Casimir inequalities for a spin-½ Heisenberg strip with five sites, one square and one pentagon per cell

Each cell n ∈ ℤ has spins aₙ, bₙ, cₙ, dₙ and fₙ of length ½ (ħ = 1), and

H = Σₙ [−aₙ·cₙ − cₙ·fₙ + 2 (aₙ·dₙ + bₙ·fₙ + bₙ·dₙ + cₙ·aₙ₊₁ + fₙ·cₙ₊₁ + dₙ·bₙ₊₁)].

Bound the ground-state energy per cell, e, in exact rationals by adding angular momenta.

Bounds and percentage ranges are rounded outwards (lower ends down, upper ends up), but a fraction's decimal after ≈ is rounded to the nearest. The gap and percentages come from the printed bounds.

Averaged over n, let x = ⟨aₙ·cₙ + cₙ·fₙ⟩/2, y = ⟨aₙ·dₙ + bₙ·fₙ⟩/2, z = ⟨bₙ·dₙ⟩, u = ⟨cₙ·aₙ₊₁ + fₙ·cₙ₊₁⟩/2 and v = ⟨dₙ·bₙ₊₁⟩, so that e = −2x + 4y + 2z + 4u + 2v. A block here is two groups of spins, with one coupling inside each and one between them. The pairs in a group of total length A add up to [A(A + 1) − Σs(s + 1)]/2, and groups of lengths A ≥ B have a scalar product in [−B(A + 1), AB]. A block's lowest level, averaged over its images under the lattice's symmetries, is a linear inequality on the means, and a linear program combines these.

Single bonds give x ≤ 1/4, y ≥ −3/4, z ≥ −3/4, u ≥ −3/4 and v ≥ −3/4, so e ≥ −1/2 − 3 − 3/2 − 3 − 3/2 = −19/2 = −9.5.

Blocks of three spins:
- d₁·(a₁ + b₁) ≥ −½×(1 + 1), so y + z ≥ −1 (the last optimum had −3/2).
- d₁·(a₁ + b₂) ≥ −½×(1 + 1), so y + v ≥ −1 (was −3/2).
- c₂·(f₁ + a₃) ≥ −½×(1 + 1), so u ≥ −1/2 (was −3/4).
Then e = −2x + 2(y + z) + 2(y + v) + 4u ≥ −1/2 − 2 − 2 − 2 = −13/2 = −6.5. An optimal point is x = 1/4, y = −1/2, z = −1/2, u = −1/2, v = −1/2.

Blocks of up to four spins:
- d₁·(a₁ + b₁ + b₂) ≥ −½×(3/2 + 1), so y + z + v ≥ −5/4 (was −3/2).
- f₁·(b₁ + c₂) ≥ −½×(1 + 1), so y + u ≥ −1.
Then e = −2x + 2(y + z + v) + 2(y + u) + 2u ≥ −1/2 − 5/2 − 2 − 1 = −6. An optimal point is x = 1/4, y = −1/2, z = −1/4, u = −1/2, v = −1/2. Such blocks of five or six gain nothing in x, y, z, u and v alone.

Bring in the uncoupled p = ⟨aₙ·bₙ + dₙ·fₙ⟩/2 and q = ⟨aₙ·fₙ⟩, which must cancel in the end:
- With a₁ + f₁ of length 0 or 1, −2 c₁·(a₁ + f₁) + a₁·f₁ is at least 0 − 3/4 = −3/4 or −1 + 1/4 = −3/4, so −4x + q ≥ −3/4.
- (a₁ + b₁ + d₁)² ≥ 3/4 (spin ½ or more) puts its three pairs' sum at or above (3/4 − 3×3/4)/2, so y + z + p ≥ −3/4.
- With b₁ + f₁ of length 0 or 1, −2 a₁·(b₁ + f₁) + b₁·f₁ is at least 0 − 3/4 = −3/4 or −1 + 1/4 = −3/4, so y − 2p − 2q ≥ −3/4.
Then e = (1/2)(−4x + q) + (3/2)(y + z + v) + (1/2)(y + z + p) + (5/4)(y + u) + (1/2)(y + v) + (1/4)(y − 2p − 2q) + (11/4)u ≥ −3/8 − 15/8 − 3/8 − 5/4 − 1/2 − 3/16 − 11/8 = −95/16 = −5.9375. An optimal point is x = 7/32, y = −1/2, z = −1/4, u = −1/2, v = −1/2, p = 0, q = 1/8.

Bring in the uncoupled r = ⟨bₙ·bₙ₊₁ + dₙ·dₙ₊₁⟩/2 and t = ⟨aₙ·bₙ₊₁ + dₙ·fₙ₊₁⟩/2, which must cancel in the end:
- With a₁ + b₁ + b₂ of length ½ or 3/2, 3 d₁·(a₁ + b₁ + b₂) + a₁·b₁ + a₁·b₂ + b₁·b₂ is at least −9/4 − 3/4 = −3 or −15/4 + 3/4 = −3, so 3y + 3z + 3v + p + r + t ≥ −3.
- With a₁ + b₁ of length 0 or 1, −2 b₂·(a₁ + b₁) + a₁·b₁ is at least 0 − 3/4 = −3/4 or −1 + 1/4 = −3/4, so p − 2r − 2t ≥ −3/4.
Then e = (1/2)(−4x + q) + (y + z + v) + (1/3)(3y + 3z + 3v + p + r + t) + (7/4)(y + u) + (1/4)(y − 2p − 2q) + (9/4)u + (1/6)(p − 2r − 2t) ≥ −3/8 − 5/4 − 1 − 7/4 − 3/16 − 9/8 − 1/8 = −93/16 = −5.8125. An optimal point is x = 5/32, y = −1/2, z = −1/2, u = −1/2, v = −1/4, p = 1/4, q = −1/8, r = 1/4, t = 1/4.

All two-group blocks of up to six among seven consecutive spins (ordered a₁, b₁, c₁, d₁, f₁, a₂, …), with 18 unknowns, give e ≥ −96/17 ≈ −5.6471 from 11 inequalities, a separate certificate that is not printed. The uncoupled p, q, r and t were picked with hindsight, by trying subsets of the means in this program's certificate.

From above, take products of blocks in which two groups at full length are coupled to their least total spin. The projection theorem gives the moments, and a bond between blocks has their product. Periods of 1 and 2 cells were searched.
- Single spins, repeated every two cells: point a₁, c₁, d₁, f₁, d₂ up and b₁, a₂, b₂, c₂, f₂ down. Then x = 1/4, y = (2×1/4 − 2×1/4)/4 = 0, z = −1/4, u = −1/4 and v = −1/4, so e ≤ −5/2 = −2.5.
- Pairs, repeated every two cells: couple a₁ with d₁ to a singlet, so that ⟨a₁·d₁⟩ = −3/4; likewise c₁ with a₂; likewise f₁ with c₂; likewise b₂ with f₂; likewise d₂ with b₃. Then x = 0, y = (−2×3/4 + 2×0)/4 = −3/8, z = 0, u = (−2×3/4 + 2×0)/4 = −3/8 and v = (0 − 3/4)/2 = −3/8, so e ≤ −15/4 = −3.75.
- Up to five spins: nothing lower was found.

Numerically, weighted clusters of 13 spins certify e ≥ −5.128 (0.5 s for the best cluster tried), and a matrix-product state of bond dimension 32 certifies e ≤ −4.682 (2 s). The gap between the rational bounds −96/17 (from all two-group blocks) and −15/4 is 1.90, about 41% of |e| ≈ 4.682. By the numerical bounds, the rational lower bound's own error is 27 to 51% of that gap.

The matrix-product state has x = 0.0600, y = −0.3988, z = −0.2950, u = −0.4405, v = −0.3075, p = 0.1167, q = −0.0583, r = 0.0827 and t = 0.1159 (uncertified). Its excess over −93/16, which includes its own error, is the sum of each inequality's slack times its multiplier:

inequality | slack | multiplier | product
−4x + q ≥ −3/4 | 0.4517 | 1/2 | 0.2259
y + z + v ≥ −5/4 | 0.2487 | 1 | 0.2487
3y + 3z + 3v + p + r + t ≥ −3 | 0.3114 | 1/3 | 0.1038
y + u ≥ −1 | 0.1607 | 7/4 | 0.2812
y − 2p − 2q ≥ −3/4 | 0.2344 | 1/4 | 0.0586
u ≥ −1/2 | 0.0595 | 9/4 | 0.1339
p − 2r − 2t ≥ −3/4 | 0.4695 | 1/6 | 0.0783

These products, from the rounded means, add up to 1.1304.